Lowest energy at 3 flux quanta per cell in a square lattice with plane group p4gm

A spinless charge in the infinite plane has H = (−i∇ − A)² + V, with

V = −0.1 C₁ + 0.2 C₂ + 0.2 C₃
C₁ = cos 2x + cos 2y
C₂ = sin 2x sin y − sin x sin 2y
C₃ = cos 3x cos y + cos x cos 3y

Lengths are in units of a/2π and energies of (2πħ/a)²/2m, for a square of side a. Reciprocal vectors G = (h, j) have integer entries, and |G|² = h² + j². The field B = curl A is uniform, and B times the cell's area is 2π × 3. Bound the bottom E₀ of the spectrum.

Bounds are rounded outwards (lower ones down, upper ones up) unless marked ≈, and the factors exp(−X/2) and √(1 − exp(−X)) below are rounded up. Percentages come from the printed numbers.

The cell's area is 4π², so B ≈ 0.477465, and without V the Landau levels are (2n + 1)B. Term by term V ≥ −(0.1×2 + 0.2×2 + 0.2×2) = −1, and subdividing the cell proves V ≥ v = −0.601. Hence E₀ ≥ B + v ≥ −0.1236. By the diamagnetic inequality, E₀ is also at least its value with no field, which plane waves put above −0.0083. To mix the two, let K = (−i∇ − A)² ≥ B and write H = 0.9K + (0.1K + V). The bracket is at least the bottom of −0.1∇² + V, which plane waves put above −0.0850. So E₀ ≥ 0.9B − 0.0850 ≥ 0.3447, better than either.

Let P project on the lowest Landau level. It turns a wave exp(iG·r) into exp(−X/2) times a unitary, with X = |G|²/2B. These are the waves of V and V²:

wave | G² | sum of coefficients' sizes ≤ | X | exp(−X/2) ≤
C₁ | 4 | 2 | 4.19 | 0.124
C₂ | 5 | 2 | 5.24 | 0.073
C₃ | 10 | 2 | 10.5 | 0.006
C₄ = cos x cos y | 2 | 1 | 2.094 | 0.351
C₅ = cos 2x cos 2y | 8 | 1 | 8.38 | 0.016
C₇ = cos 4x + cos 4y | 16 | 2 | 16.8 | 0.001
C₈ = sin 4x sin y − sin x sin 4y | 17 | 2 | 17.8 | 0.001
C₉ = cos 3x cos 3y | 18 | 1 | 18.8 | 0.001
C₁₀ = cos 4x cos 2y + cos 2x cos 4y | 20 | 2 | 20.9 | 0.001
C₁₁ = sin 4x sin 3y − sin 3x sin 4y | 25 | 2 | 26.2 | 0.001
C₁₂ = cos 5x cos y + cos x cos 5y | 26 | 2 | 27.2 | 0.001
C₁₃ = sin 5x sin 2y − sin 2x sin 5y | 29 | 2 | 30.4 | 0.001
C₁₄ = cos 4x cos 4y | 32 | 1 | 33.5 | 0.001
C₁₅ = cos 6x + cos 6y | 36 | 2 | 37.7 | 0.001
C₁₆ = cos 6x cos 2y + cos 2x cos 6y | 40 | 2 | 41.9 | 0.001

So ‖PVP‖ ≤ 0.2×0.124 + 0.4×0.073 + 0.4×0.006 = 0.0564. Each wave leaks out of the level with amplitude √(1 − exp(−X)), so the squared coupling to higher levels is at most (0.2×0.993 + 0.4×0.998 + 0.4×1)² ≤ 0.9957. It's also at most ‖PV²P‖, and
V² = 0.05 + 0.06 C₂ − 0.06 C₄ + 0.04 C₅ − 0.005 C₇ − 0.04 C₈ − 0.06 C₉ + 0.03 C₁₀ − 0.02 C₁₁ − 0.02 C₁₂ + 0.02 C₁₃ + 0.02 C₁₄ + 0.01 C₁₅ + 0.01 C₁₆
makes that at most 0.05 + 0.12×0.073 + 0.06×0.351 + 0.04×0.016 + 0.01×0.001 + 0.08×0.001 + 0.06×0.001 + 0.06×0.001 + 0.04×0.001 + 0.04×0.001 + 0.04×0.001 + 0.02×0.001 + 0.02×0.001 + 0.02×0.001 ≤ 0.0809. The two blocks of H are at least B − 0.0564 ≥ 0.42106 and 3B + v ≥ 0.83139. The 2×2 matrix with that diagonal and squared coupling 0.0809 gives E₀ ≥ 0.2755, which is no improvement. From above, the level's Gaussian state damps each wave by exp(−X). Centred at (0, 1)π, where C₁ ≈ 2.00, C₂ ≈ 0 and C₃ ≈ −2.00, it gives E₀ ≤ 0.4745.

The unitaries for (1, 0) and (0, 1) commute up to exp(±2πi × 1/3), so they reduce to 3×3 clock and shift matrices, times phases exp(iθ₁) and exp(iθ₂). Now let P keep N levels. At each θ, Ritz's method gives an upper bound. Any E < (2N + 1)B + v is a lower one if no eigenvalue falls below it on subtracting [PV²P − (PVP)²]/[(2N + 1)B + v − E] (Schur). The best state's energy is stationary in θ, so a grid of half-spacing δ misses it by at most ½Σ|V(G)|(|h| + |j|)²δ² ≈ 5.40δ², an allowance that the lower bounds include.

N | (2N + 1)B + v | E₀ ≥ | E₀ ≤ | width/(B − E₀) | allowance for θ | time
1 | 0.83 | 0.3462 | 0.4515 | 303% | 0.0020 | 2.4 s
2 | 1.79 | 0.4164 | 0.4510 | 99% | 0.0020 | 2.1 s
4 | 3.70 | 0.4343 | 0.4466 | 35% | 0.0020 | 2.7 s
8 | 7.52 | 0.4395 | 0.4453 | 17% | 0.0020 | 3.3 s
20 | 18.98 | 0.4405 | 0.4426 | 6.0% | 0.0020 | 10 s

So 0.4405 ≤ E₀ ≤ 0.4426, and the lattice lowers the energy by between 0.0348 and 0.0370. The table's percentages take B − E₀ as 0.0348. At other fields:

flux quanta | B | E₀ | B − E₀
0 | 0 | [−0.0083, −0.0082] | [0.0082, 0.0083]
2 | 0.31831 | [0.2956, 0.3005] | [0.0178, 0.0228]
3 | 0.477465 | [0.4405, 0.4426] | [0.0348, 0.0370]
6 | 0.95493 | [0.8681, 0.8683] | [0.0866, 0.0869]